Exactly solvable pieces for the SU(3) Heisenberg model on a 2/9-depleted simple cubic lattice, J = (1, 1, 2/3)

SU(3) spins, each with three colours, sit on an infinite simple cubic lattice with 2/9 of its sites removed. Its 3D cell has seven sites (A, B1 to B6), and B2(1,0,0) is B2 shifted by (1,0,0) cells. Each cell's 15 bonds form three symmetry classes:
class 1, J₁ = 1: A–B1, A–B2(1,0,0), A–B3, A–B4(1,0,0), A–B5(1,0,0), A–B6 (making six-arm stars)
class 2, J₂ = 1: B1–B2, B1–B5, B2–B3, B3–B4, B4–B6, B5–B6 (making hexagons)
class 3, J₃ = 2/3: B1–B4(0,1,1), B2–B6(0,0,1), B3–B5(0,−1,0) (making dimers)
H = Σ J Pᵢⱼ counts each bond once, and Pᵢⱼ swaps two sites' colours. Bound the ground-state energy per site, e.

Decimal bounds are rounded outwards (lower ones down, upper ones up). Gaps and percentages come from the printed numbers.

Let pₖ be the mean of ⟨P⟩ over class k. The classes have 6/7, 6/7 and 3/7 bonds per site, so e = (6/7)p₁ + (6/7)p₂ + (2/7)p₃. An operator inequality on a small piece, averaged over its symmetry copies, constrains p₁, p₂ and p₃ in any state. Minimizing e under such constraints gives a lower bound. A piece's sites are numbered as listed. The sum C of all swaps within a set equals Σ (column − row) over the boxes of its Young diagram, which has at most three rows, and subsets' diagrams combine by the Littlewood–Richardson rule. Diagrams are given by row lengths, in the order of the C terms.

Single bonds allow −1 ≤ p₁, p₂, p₃ ≤ 1, so e ≥ −2, with the optimum p = (−1, −1, −1).

Stars.
(a) On the three-arm star {B1, A, B2, B5}, P₁₂+P₁₃+P₁₄ = C(1…4) − C(2…4) has minimum −2, at [2,1,1] [2,1] (C = −2, 0), and next −1, at [3,1] [3] (C = 2, 3). Its bonds 1–2 (class 1) and 1–3, 1–4 (class 2) give p₁ + 2p₂ ≥ −2, which the last optimum's −3 violates.
(b) On the four-arm star {B1, A, B2, B5, B4(0,1,1)}, P₁₂+P₁₃+P₁₄+P₁₅ = C(1…5) − C(2…5) has minimum −2, at [2,2,1] [2,2] (C = −2, 0) and [3,1,1] [3,1] (C = 0, 2), and next −1, at [4,1] [4] (C = 5, 6). Its bonds 1–2 (class 1), 1–3, 1–4 (class 2) and 1–5 (class 3) give p₁ + 2p₂ + p₃ ≥ −2, which the last optimum's −4 violates.
(c) On the six-arm star {A, B1, B3, B6, B2(1,0,0), B4(1,0,0), B5(1,0,0)}, P₁₂+P₁₃+P₁₄+P₁₅+P₁₆+P₁₇ = C(1…7) − C(2…7) has minimum −2, at [3,3,1] [3,3] (C = 1, 3), [4,2,1] [4,2] (C = 3, 5) and [5,1,1] [5,1] (C = 7, 9), and next −1. Its six bonds of class 1 give 6p₁ ≥ −2, which the last optimum's −6 violates.
By (a), (b) and (c), e = (1/7)(p₁ + 2p₂) + (2/7)(p₁ + 2p₂ + p₃) + (1/14)(6p₁) ≥ −2/7 − 4/7 − 1/7 = −1, now at p = (−1/3, −5/6, 0).

Complete multipartite pieces.
(d) On the square {A, B2, B1, B3} (opposite corners first), P₁₃+P₁₄+P₂₃+P₂₄ = C(1…4) − C(3,4) − C(1,2) has minimum −2, at [2,1,1] [2] [1,1] (C = −2, 1, −1) and [2,2] [2] [2] (C = 0, 1, 1), up to swapping like groups of sites, and next 0, for example at [2,1,1] [1,1] [1,1] (C = −2, −1, −1). Its bonds 1–3, 1–4 (class 1) and 2–3, 2–4 (class 2) give 2p₁ + 2p₂ ≥ −2, which the last optimum's −7/3 violates.
By (b), (c) and (d), e = (2/7)(p₁ + 2p₂ + p₃) + (1/21)(6p₁) + (1/7)(2p₁ + 2p₂) ≥ −4/7 − 2/21 − 2/7 = −20/21, now at p = (−1/3, −2/3, −1/3).

Trial states give upper bounds.
A group of n sites, antisymmetrized in n colours, has P = −1 inside. Between groups of n and m sites with s colours in common, ⟨P⟩ = s/(nm).
Colour {A, B1} with 1,2, {B2, A(−1,0,0)} with 1,2, {B3, B4} with 2,3, {B5, B6} with 1,3, {B1(0,0,1), B5(0,0,1)} with 1,3, {B2(0,0,1), B3(0,0,1)} with 2,3 and {B4(0,0,1), B6(0,0,1)} with 1,3, and repeat by (1,0,1), (1,0,−1) and (0,1,0). Then p₁ = (2 × (−1) + 10 × 1/4)/12 = 1/24, p₂ = (5 × (−1) + 5 × 1/4 + 2 × 1/2)/12 = −11/48 and p₃ = 1/4, so e ≤ −5/56 < −0.0892.
Colour {A, B1, B2} with 1,2,3, {B3, B4, A(−1,0,0)} with 1,2,3, {B5, B6} with 1,2, {B1(0,0,1), B5(0,0,1), B6(0,0,1)} with 1,2,3 and {B2(0,0,1), B3(0,0,1), B4(0,0,1)} with 1,2,3, and repeat by (1,0,1), (1,0,−1) and (0,1,0). Then p₁ = (2 × (−1) + 10 × 1/3)/12 = 1/9, p₂ = (7 × (−1) + 5 × 1/3)/12 = −4/9 and p₃ = 1/3, so e ≤ −4/21 < −0.1904.
Random colours have e = 2/3, and the second state gains 6/7 on that.

Each row keeps the pieces above it, except in the last column. Gaps run from the exact fractions above to the −4/21 of the second state, relative to that gain.
pieces added | inequalities kept for these pieces (the strongest for each left side) | e ≥ | gap | e ≥ from these and single bonds
single bonds | 6 | −2.0000 | 211% | −2.0000
stars | 9 | −1.0000 | 94% | −1.0000
complete multipartite pieces | 1 | −0.9524 | 89% | −1.1429
The last column also rests on:
  for complete multipartite pieces, e = (2/7)p₃ + (3/7)(2p₁ + 2p₂) ≥ −2/7 − 6/7 = −8/7
Of the inequalities kept in all rows together, six aren't printed above, as no bound in the table needs them.

So −0.9524 ≤ e ≤ −0.1904. The second state leaves slack 14/9 in (b), 8/3 in (c) and 4/3 in (d). Multiplied by 2/7, 1/21 and 1/7, that is 58%, 17% and 25% of the gap of 16/21. With e ≤ −4/21, the inequalities above force p₁ ≥ −0.334; p₂ ≤ 0.445.

With unweighted pieces alone, the bound depends on the number of colours as follows:
colours | inequalities that decide | e ≥
2 | p₁ + 2p₂ ≥ −1 (three-arm star); p₁ + 2p₂ + p₃ ≥ −1 (four-arm star); 6p₁ ≥ −1 (six-arm star) | −1/2
3 | p₁ + 2p₂ + p₃ ≥ −2 (four-arm star); 6p₁ ≥ −2 (six-arm star); 2p₁ + 2p₂ ≥ −2 (square) | −20/21
4 | p₂ ≥ −1 (bond); p₁ + 2p₂ + p₃ ≥ −3 (four-arm star); 6p₁ ≥ −3 (six-arm star) | −10/7
5 | p₂ ≥ −1 (bond); p₃ ≥ −1 (bond); 6p₁ ≥ −4 (six-arm star) | −12/7
6 | p₂ ≥ −1 (bond); p₃ ≥ −1 (bond); 6p₁ ≥ −5 (six-arm star) | −13/7
8 | p₁ ≥ −1 (bond); p₂ ≥ −1 (bond); p₃ ≥ −1 (bond) | −2